Lowest level of a quantum-well structure with 250 meV barriers

In this cross-section the outer rectangles reach to infinity. The inner columns are 8, 3 and 3 nm wide, and the inner rows, from the top, 5 and 4 nm high.

  1    2    3    4    5
 [6]  [7]  [8]  [9]  10
 11  [12] [13] [14]  15
 16   17  [18]  19   20

Brackets mark the well material, with V = 0 and effective mass m = 0.067. Elsewhere V = 250 meV and m = 0.092. Bound the lowest level E of −∇·c∇ + V in the plane, where c = (38.1/m) meV·nm², and its binding energy below the continuum of the quantum wells. Where is the coarse lower bound's slack?

Bounds, including those on the binding energy, are rounded outwards (lower ones down, upper ones up). Gaps and binding energies come from the printed bounds.

In meV and nm, c = 568.7 in the well and 414.1 outside. Motion along any one column or row costs at least that line's one-dimensional lowest level ε.

line | well widths | ε ≥
column 1, 6, 11, 16 | 5 nm | 75.8
column 2, 7, 12, 17 | 9 nm | 35.5
column 3, 8, 13, 18 | unbounded | 0
column 4, 9, 14, 19 | 9 nm | 35.5
column 5, 10, 15, 20 | no well | 250
row 1, 2, 3, 4, 5 | no well | 250
row 6, 7, 8, 9, 10 | unbounded | 0
row 11, 12, 13, 14, 15 | 14 nm | 18.2
row 16, 17, 18, 19, 20 | 3 nm | 125.4

The outermost lines put the continuum's edge between 75.8005 and 75.8006. With ε as the potential along the other axis, and the smaller c throughout, the adiabatic bound is E ≥ 36.8 by columns and 34.7 by rows. Hard walls around a 14×9 nm rectangle give E ≤ 568.7×277π²/15876 ≤ 98.0, too high to show binding.

Hersch's method gives each shared border its own number p, and adds p∫ψ² over that border to the energy on one side and −p∫ψ² on the other, which changes nothing in total. Each rectangle then separates into intervals with these Robin coefficients at their ends (c∂ψ/∂n + pψ = 0), and E is at least the lowest rectangle's level. The table gives each interval's two coefficients and its ground state, with rounded constants and coordinates measured within the rectangle, and adds up the exact levels, each rounded down.

rectangle | x ends: ground state | y ends: ground state | level ≥
1 | (open, −59): exp(0.142x) | (−283, open): exp(−0.683y) | 250 − 8.5 − 193.4 = 48.1
2 | (59, 17): cos(0.137x − 0.80) | (−294, open): exp(−0.710y) | 250 + 7.7 − 208.8 = 48.9
3 | (−17, 66): cos(0.171x + 0.24) | (−297, open): exp(−0.717y) | 250 + 12.1 − 213.0 = 49.1
4 | (−66, 206): sin(0.158(3−x) + 0.31) | (−296, open): exp(−0.715y) | 250 + 10.3 − 211.6 = 48.7
5 | (−206, open): exp(−0.497x) | (−203, open): exp(−0.490y) | 250 − 102.5 − 99.6 = 47.9
6 | (open, −109): exp(0.192x) | (196, 283): cos(0.348y − 0.78) | −20.9 + 68.9 = 48.0
7 | (109, 22): cos(0.147x − 0.92) | (19, 294): sin(0.250(5−y) + 0.45) | 12.2 + 35.6 = 47.8
8 | (−22, 88): cos(0.171x + 0.22) | (4, 297): sin(0.235(5−y) + 0.42) | 16.6 + 31.5 = 48.1
9 | (−88, 303): sin(0.177(3−x) + 0.32) | (0, 296): cos(0.231y) | 17.8 + 30.2 = 48.0
10 | (−303, open): exp(−0.732x) | (−2, 203): sin(0.224(5−y) + 0.43) | 250 − 221.7 + 20.7 = 49.0
11 | (open, −213): exp(0.514x) | (238, −196): sinh(0.471y + 1.2) | 250 − 109.6 − 92.0 = 48.4
12 | (213, 13): sin(0.163x + 0.41) | (269, −19): sin(0.241y + 0.47) | 15.0 + 32.9 = 47.9
13 | (−13, 93): cos(0.194x + 0.12) | (154, −4): cos(0.216y − 0.90) | 21.4 + 26.5 = 47.9
14 | (−93, 310): sin(0.166(3−x) + 0.29) | (196, 0): cos(0.240(4−y)) | 15.5 + 32.8 = 48.3
15 | (−310, open): exp(−0.749x) | (201, 2): sin(0.270y + 0.51) | 250 − 232.1 + 30.2 = 48.1
16 | (open, −163): exp(0.394x) | (open, −238): exp(0.575y) | 250 − 64.2 − 136.8 = 49.0
17 | (163, −106): sinh(0.254x + 0.77) | (open, −269): exp(0.650y) | 250 − 26.8 − 174.8 = 48.4
18 | (106, 212): cos(0.397x − 0.44) | (open, −154): exp(0.271y) | 89.7 − 41.8 = 47.9
19 | (−212, 208): cosh(0.512(3−x) + 2.3) | (open, −196): exp(0.473y) | 250 − 108.8 − 92.8 = 48.4
20 | (−208, open): exp(−0.502x) | (open, −201): exp(0.485y) | 250 − 104.5 − 97.6 = 47.9

Hence E ≥ 47.8, set by rectangle 7. Subdividing tightens this. Each row below uses the optimal p on its grid for the lower bound, and Rayleigh–Ritz with piecewise biquadratic functions for the upper one. Those end in exponential tails.

parts per inner side | per open side | numbers p | lower | upper | gap/binding | time
1 | 1 | 31 | 48.05 | 50.41 | 8.8% | 8 ms
2 | 2 | 142 | 48.60 | 49.00 | 1.5% | 20 ms
4 | 4 | 604 | 48.779 | 48.877 | 0.36% | 50 ms
8 | 8 | 2488 | 48.836 | 48.861 | 0.093% | 0.3 s
16 | 17 | 10676 | 48.8524 | 48.8583 | 0.022% | 1.1 s

It binds by 26.9422 to 26.9482 meV (the table divides by the first), where the adiabatic bound allows 39.1 and the certificate 28.1.

With undivided rectangles, the best p makes all 20 levels equal, and their Lagrange multipliers act as probabilities. On the best trial state the 20 inequalities have a total slack of 48.8583 − 48.05 ≈ 0.81. The shares, uncertified, are:

rectangle | multiplier | trial probability | slack
7 | 32.9% | 33.4% | 11.9%
12 | 23.8% | 23.6% | 12.7%
8 | 11.5% | 12.4% | 0.2%
13 | 10.5% | 10.5% | 3.8%
9 | 4.5% | 4.8% | 0.2%
14 | 4.1% | 4.1% | 1.6%
6 | 4.9% | 4.0% | 9.6%
18 | 2.5% | 1.8% | 9.5%
17 | 1.5% | 1.5% | 25.0%
2 | 1.2% | 1.3% | 0.1%
11 | 0.6% | 0.7% | 19.1%
19 | 0.5% | 0.4% | 5.2%
the other eight together | 1.5% | 1.5% | 1.1%